Ground-state phase diagram of the hard-core lattice gas on the 1/5-depleted square lattice

The infinite 1/5-depleted square lattice consists of the integer points (x, y) with x + 2y not divisible by 5, with metric R² = x² + y². Each site has an occupation n = 0 or 1, and H = Σ V nᵢnⱼ − Σ μ nᵢ, counting each pair once, with couplings labelled by symmetry class. No two particles may form a pair of class 1, 1′, 2 or 2′.

class | R² | example | pairs per site
1 | 1 | (1,0) to (2,0) | 1
1′ | 1 | (0,1) to (1,1) | 1/2
2 | 2 | (1,0) to (0,1), ends share no class-1 neighbours | 1
2′ | 2 | (1,0) to (2,1), ends share 2 class-1 neighbours | 1/2
3 | 4 | (1,0) to (3,0), a site at its midpoint | 1
3′ | 4 | (−1,0) to (1,0), no site at its midpoint | 1/2
4 | 5 | (−1,0) to (1,1) | 1

Bound the ground-state energy per site, E₀, for all real V₃, V₃′, V₄ and μ.

With spatial averages θ = ⟨n⟩ and P = ⟨nᵢnⱼ⟩, the energy per site is E = −μθ + V₃P₃ + (1/2)V₃′P₃′ + V₄P₄. An inequality that holds in every state of a small cluster can be averaged over all the cluster's symmetry images. That makes it a linear constraint on these moments in any configuration, periodic or not. Below, a, b, c, … are the values on a cluster's sites, in order, and brackets give the classes of their pairs.

On the right triangle a (0,1), b (1,1), c (0,3) [ab excluded; ac in class 3; bc in 4], the integer N = a+b−c has ⟨N⟩ = θ and ⟨N²⟩ = 3θ − 2P₃ − 2P₄, so N(N−1) ≥ 0 gives L₁ = θ − P₃ − P₄ ≥ 0.
On the right triangle a (−1,0), b (1,0), c (1,1) [bc excluded; ab in 3′; ac in 4], (b+c−a)(b+c−a−1) ≥ 0 gives L₂ = θ − P₃′ − P₄ ≥ 0.
On the square a (1,0), b (2,0), c (1,1), d (2,1) [all pairs excluded], only one particle fits, so L₃ = 1 − 4θ ≥ 0.
On (1,0), (0,1), (2,2) [ab excluded; bc in 4; ac in a further class 4″, with R² = 5], (a+b−c)(a+b−c−1) ≥ 0 gives θ − P₄ − P₄″ ≥ 0. On a (1,0), b (2,0), c (0,1), d (1,1), e (2,1) [ab, ac, ad, ae, bd, be, cd, de excluded; ce in 3; bc in 4″], N = a+b+c+d+e has ⟨N⟩ = 5θ and ⟨N²⟩ = 5θ + 2P₃ + 2P₄″, so (N−1)(N−2) ≥ 0 gives 1 − 5θ + P₃ + P₄″ ≥ 0. Adding these two cancels P₄″ and leaves L₄ = 1 − 4θ + P₃ − P₄ ≥ 0.
On (0,1), (2,1), (0,2) [ac excluded; ab in 3; bc in a further class 4′, with R² = 5], (a−b+c)(a−b+c−1) ≥ 0 gives θ − P₃ − P₄′ ≥ 0. On a (0,−1), b (−1,0), c (1,0), d (0,1), e (1,1) [ab, ac, bd, cd, ce, de excluded; ad, bc in 3′; be in 4; ae in 4′], N = a+b+c+d+e has ⟨N⟩ = 5θ and ⟨N²⟩ = 5θ + 4P₃′ + 2P₄ + 2P₄′, so (N−1)(N−2) ≥ 0 gives 1 − 5θ + 2P₃′ + P₄ + P₄′ ≥ 0. Adding these two cancels P₄′ and leaves L₅ = 1 − 4θ − P₃ + 2P₃′ + P₄ ≥ 0.

These, with the obvious P₃ ≥ 0, P₃′ ≥ 0 and P₄ ≥ 0, enclose a polytope with 9 vertices. As E is linear, its least value at a vertex bounds E₀ from below.

vertex | k with Lₖ = 0 | θ | P₃ | P₃′ | P₄ | E
I | 3, 4, 5 | 1/4 | 0 | 0 | 0 | −μ/4
II | 1, 2 | 0 | 0 | 0 | 0 | 0
III | 1, 3, 4, 5 | 1/4 | 1/8 | 0 | 1/8 | (V₃ + V₄ − 2μ)/8
IV | 2, 3, 4 | 1/4 | 0 | 1/4 | 0 | (V₃′ − 2μ)/8
V | 1, 2, 3 | 1/4 | 1/4 | 1/4 | 0 | (2V₃ + V₃′ − 2μ)/8
VI | 1, 3, 5 | 1/4 | 1/4 | 1/8 | 0 | (4V₃ + V₃′ − 4μ)/16
VII | 1, 2, 3, 4 | 1/4 | 1/8 | 1/8 | 1/8 | (2V₃ + V₃′ + 2V₄ − 4μ)/16
VIII | 1, 5 | 1/5 | 1/5 | 0 | 0 | (V₃ − μ)/5
IX | 1, 2, 4 | 1/5 | 0 | 0 | 1/5 | (V₄ − μ)/5

Periodic structures realize these:
I: particles only where 2x − y ≡ 1 mod 5 (4-site cell).
II: the empty lattice.
III: particles only where 2x − y ≡ 1, 7 mod 10 (8-site cell).
IV: particles only where 2x − y ≡ 2, 8 mod 10 (8-site cell).
V: particles only at (0,−1), (0,1), (2,1), (0,3), with periods (4,−2), (2,4) (16-site cell).
VI: particles only where 4x + 3y ≡ 1, 7, 13, 19 mod 20 (16-site cell).
VII: particles only where 2x + y ≡ 0 mod 4 (16-site cell).
VIII: particles only where 4x + 3y ≡ 1, 7, 18, 24 mod 25 (20-site cell).
IX: particles only where 4x + 3y ≡ 1, 3, 12, 14 mod 25 (20-site cell).

As all 9 are realized, the bound is always exact. A realized vertex is a ground state wherever no adjacent vertex (in brackets) is lower, for example:
VII: V₃′ ≤ 0 (III), V₃′ ≥ 2V₃ + 2V₄ (IV), 2V₃ + V₃′ ≥ 2V₄ (V), 6V₄ + 4μ ≥ 10V₃ + 5V₃′ (IX).
VIII: 4V₃ + μ ≤ 0 (I), μ ≥ V₃ (II), 5V₄ ≥ 3V₃ + 2μ (III), 4V₃ + 5V₃′ ≥ 4μ (VI).
IX: 4V₄ + μ ≤ 0 (I), μ ≥ V₄ (II), 5V₃ ≥ 3V₄ + 2μ (III), 5V₃′ ≥ 8V₄ + 2μ (IV), 10V₃ + 5V₃′ ≥ 6V₄ + 4μ (VII).

The last table starts from the box in which each moment has its own range, and admits the Lₖ by cluster size. It counts the region's vertices and those that a structure realizes. The searches whose results were kept took 0.09 s, with candidate clusters and inequalities already listed.

inequalities | vertices | realized | relative volume
none | 16 | 1 | 3410
up to 3 sites | 6 | 1 | 284
up to 4 sites | 6 | 4 | 1.11
up to 5 sites | 9 | 9 | 1.00